Delsarte–Yudin bounds for 42 particles on the sphere S⁷ with the long-range repulsion −r³

N = 42 classical particles lie on the unit sphere in ℝ⁸, and r is the chord between two. The energy E sums −r³ over all 861 pairs, and E₀ is its minimum. Particles may coincide.

Bounds are rounded outwards (lower ones down, upper ones up) after allowing for numerical error, which can move even a round value. Gaps and the slack on the trial come from the printed bounds.

With t = x·y = 1 − r²/2, a pair has f(t) = −(2 − 2t)^(3/2). The zonal polynomials of S⁷ are P₁ = t, P₂ = (8t² − 1)/7, P₃ = (10t³ − 3t)/7, P₄ = (40t⁴ − 20t² + 1)/21, P₅ = (56t⁵ − 40t³ + 5t)/21, … By the addition theorem, each structure factor S_k = 1 + (1/21) Σ_pairs P_k(t) is a sum of squares. For h = Σ c_k P_k,
E = 882 c₀ − 21 h(1) + Σ_pairs (f − h) + 21 Σ_(k≥1) c_k S_k,
so E₀ ≥ 882 c₀ − 21 h(1) if h ≤ f and c₁, c₂, … ≥ 0. Numerically f = −2.96 + 4.18 P₁ − 0.963 P₂ − 0.147 P₃ − 0.0503 P₄ − 0.0230 P₅ − 0.0123 P₆ + … The negative P₂ term rules out h = f.

Linear programs find h, and interval arithmetic proves h ≤ f. The dual optimum (uncertified) gives a particle w partners at each contact point t, and its first negative S_k shows the least degree worth trying next.
degree | t (w) with w ≥ 0.01 | f(t) | lower bound | next S_k ≤ −0.002 (k ≤ 14) | seconds
1 | −1 (21), 1 (20) | −8, 0 | −3528.00001 | – | 0.01

The best of 300 descents puts the particles on 2 sites, to within r = 0.02: 2 sites holding 21. Pairs of sites lie at t = −1 (×1). Its S_k start 0, 42, 0, 42, 0, 42. Its verified energy gives −3528.00001 ≤ E₀ ≤ −3527.99999. Random positions average −2551.9, so the correlation energy (the amount that the upper bound saves) is 976.1. Relative to the correlation energy, the gap is under 0.0001% at degree 1.

A short certificate is exactly
h = −4.0001 + 4 P₁,
with h ≤ f proved on 17 subintervals. It has h(1) = −0.0001 against f(1) = 0, so E₀ ≥ −3528.0861. Its slack on the trial is 0.0861. From unrounded values, the S_k supply under 0.1% of that. The table shares out the rest, assigning the trial's pairs to the nearest local minimum of f − h.
t | P₁ | f | h | pairs | share of slack
−1 | −1 | −8.0000 | −8.0001 | 441 | 51.2%
1 | 1 | 0 | −0.0001 | 420 | 48.8%

The same h gives E₀ ≥ −2.00005N² + 0.00005N for every N.
N | lower | trial's sites × occupancy | upper
40 | −3200.0780 | 2×20 | −3199.9999
41 | −3362.09 | 1×21 + 1×20 | −3359.99
42 | −3528.0861 | 2×21 | −3527.99999
43 | −3698.10 | 1×22 + 1×21 | −3695.99
44 | −3872.0946 | 2×22 | −3871.9999

Must particles come close? If all pairs have r ≥ r₀, h ≤ f is only needed there, and degree 14 gives E ≥ −3527.500 for r₀ = 0.02. That exceeds the upper bound, so every ground state has a pair with r < 0.02.